Ising model on the two-sublattice honeycomb lattice: how to share the energy among clusters

The infinite two-sublattice honeycomb lattice consists of the integer points (x, y) with x − y ≡ 1 (type A) or 2 (type B) mod 3, with metric R² = x² + xy + y². Each site has a spin σ = ±1, and H = Σ J σᵢσⱼ, counting each pair once, with couplings labelled by symmetry class.

class | R² | example | pairs per site
1 | 1 | (1,0) to (0,1), A–B | 3/2
2 | 3 | (1,0) to (0,2), A–A | 3/2
2′ | 3 | (2,0) to (0,1), B–B | 3/2
3 | 4 | (1,0) to (−1,0), A–B | 3/2

Bound the ground-state energy per site, E₀, for (J₁, J₂, J₂′, J₃) = (8, 4, 5, 1), (3, 2, −2, 1) and (8, 1, 2, −2).

With spatial averages C = ⟨σᵢσⱼ⟩, the energy per site is E = (3/2)J₁C₁ + (3/2)J₂C₂ + (3/2)J₂′C₂′ + (3/2)J₃C₃. If a cluster's energy ε averages to E over its symmetry images, then E₀ ≥ min ε. Equal shares divide each coefficient by the number of such terms in the cluster. Optimized shares, from a linear program, move weight between terms that are congruent under the lattice's symmetries. Consistent marginals also allow differences of congruent products that are not in H, which average to zero too. Every bound is checked exactly on all states. The clusters need not be nested, and a site's letter also stands for its value.

sites | cluster | terms in C₁, C₂, C₂′, C₃ | states up to symmetry
6 | a (1,0), b (2,0), c (0,1), d (2,1), e (0,2), f (1,2) | 6, 3, 3, 3 | 20
7 | a (1,0), b (2,0), c (−1,1), d (0,1), e (2,1), f (0,2), g (1,2) | 7, 5, 3, 3 | 80
10 | a (2,−2), b (0,−1), c (1,−1), d (3,−1), e (1,0), f (2,0), g (−1,1), k (0,1), l (2,1), m (0,2) | 9, 12, 3, 6 | 208
12 | a (0,−2), b (2,−2), c (0,−1), d (1,−1), e (−2,0), f (−1,0), g (1,0), k (2,0), l (−1,1), m (0,1), o (−2,2), p (0,2) | 12, 9, 9, 9 | 816

The 6-site cluster can be checked by hand. The table below lists its states up to symmetry and a flip of all spins, with their sums of the terms in C₁, C₂, C₂′, C₃, and their energies.
For (8, 4, 5, 1), equal shares for (C₁, C₂, C₂′, C₃) are (2, 2, 5/2, 1/2), which gives ε₁ ≥ −8.
For (3, 2, −2, 1), equal shares are (3/4, 1, −1, 1/2), which gives ε₂ ≥ −6.
For (8, 1, 2, −2), equal shares are (2, 1/2, 1, −1), which gives ε₃ ≥ −17/2.

abcdef | sums of its terms | 2ε₁ | 4ε₂ | 2ε₃
++++++ | 6, 3, 3, 3 | 54 | 24 | 27
+++++− | 2, 3, −1, 1 | 16 | 24 | 7
++++−+ | 2, −1, 3, 1 | 20 | −8 | 11
++++−− | 2, −1, −1, −1 | −2 | 4 | 7
+++−−+ | −2, −1, 3, −1 | 2 | −24 | −1
+++−−− | 2, −1, −1, −3 | −4 | 0 | 11
++−++− | −2, 3, −1, −1 | −2 | 8 | −5
++−−++ | −2, −1, −1, 3 | −14 | 0 | −17
++−−+− | −2, −1, −1, 1 | −16 | −4 | −13
+−−++− | −6, 3, 3, −3 | 0 | −24 | −9

For (8, 4, 5, 1), take σ = −1 only where 4x − y ≡ 1, 2, 4, 11 mod 12 (8-site cell). Its moments (C₁, C₂, C₂′, C₃) are (−1/3, −1/3, −1/3, 1/3), so E₀ ≤ −8. The table gives a lowest state of each cluster under equal shares, and its lower bounds. Gaps, in brackets, are relative to the ordering energy (a uniformly random configuration’s energy minus this one’s), 8. Consistent marginals gain nothing over optimized shares on these clusters. An entry “same” repeats the bound to its left.

sites | lowest state | equal | optimized
6 | ++−−+− | −8 | same
7 | +++−−−+ | −292/35 (4.3%) | −8
10 | ++−++−−++− | −28/3 (17%) | −8
12 | ++−−+−+−++−− | −26/3 (8.3%) | −8

So E₀ = −8. On 7 sites equal shares pick +++−−−+, which, averaged over the cluster's symmetries, gives ⟨af⟩ = −1 but ⟨ae⟩ = 0, although these are congruent.

For (3, 2, −2, 1), take σ = −1 on type A and σ = +1 on type B. Its moments are (−1, 1, 1, −1), so E₀ ≤ −6. Gaps, in brackets, are relative to the ordering energy, 6. Consistent marginals gain nothing over optimized shares on these clusters.

sites | lowest state | equal | optimized
6 | +++−−+ | −6 | same
7 | +−−−++− | −249/35 (19%) | −6
10 | ++−++−+−++ | −6 | same
12 | +−++−+−+−++− | −73/12 (1.4%) | −6

So E₀ = −6. On 7 sites equal shares pick +−−−++−, which gives ⟨ac⟩ = −1 but ⟨ae⟩ = 1.

For (8, 1, 2, −2), take σ = −1 only where x + y ≡ 0 mod 2 (4-site cell). Its moments are (−1/3, −1/3, −1/3, 1), so E₀ ≤ −17/2. Gaps, in brackets, are relative to the ordering energy, 17/2. Consistent marginals gain nothing over optimized shares on these clusters.

sites | lowest state | equal | optimized
6 | ++−−++ | −17/2 | same
7 | +−+−−−+ | −661/70 (11%) | −17/2
10 | ++−++−−++− | −65/6 (27%) | −17/2
12 | +++−+−−+−+++ | −17/2 | same

So E₀ = −17/2. On 7 sites equal shares pick +−+−−−+, which gives ⟨ad⟩ = 0 but ⟨ab⟩ = −1.

The linear programs for the two largest clusters took 0.09 s on 10 sites and 0.3 s on 12 sites.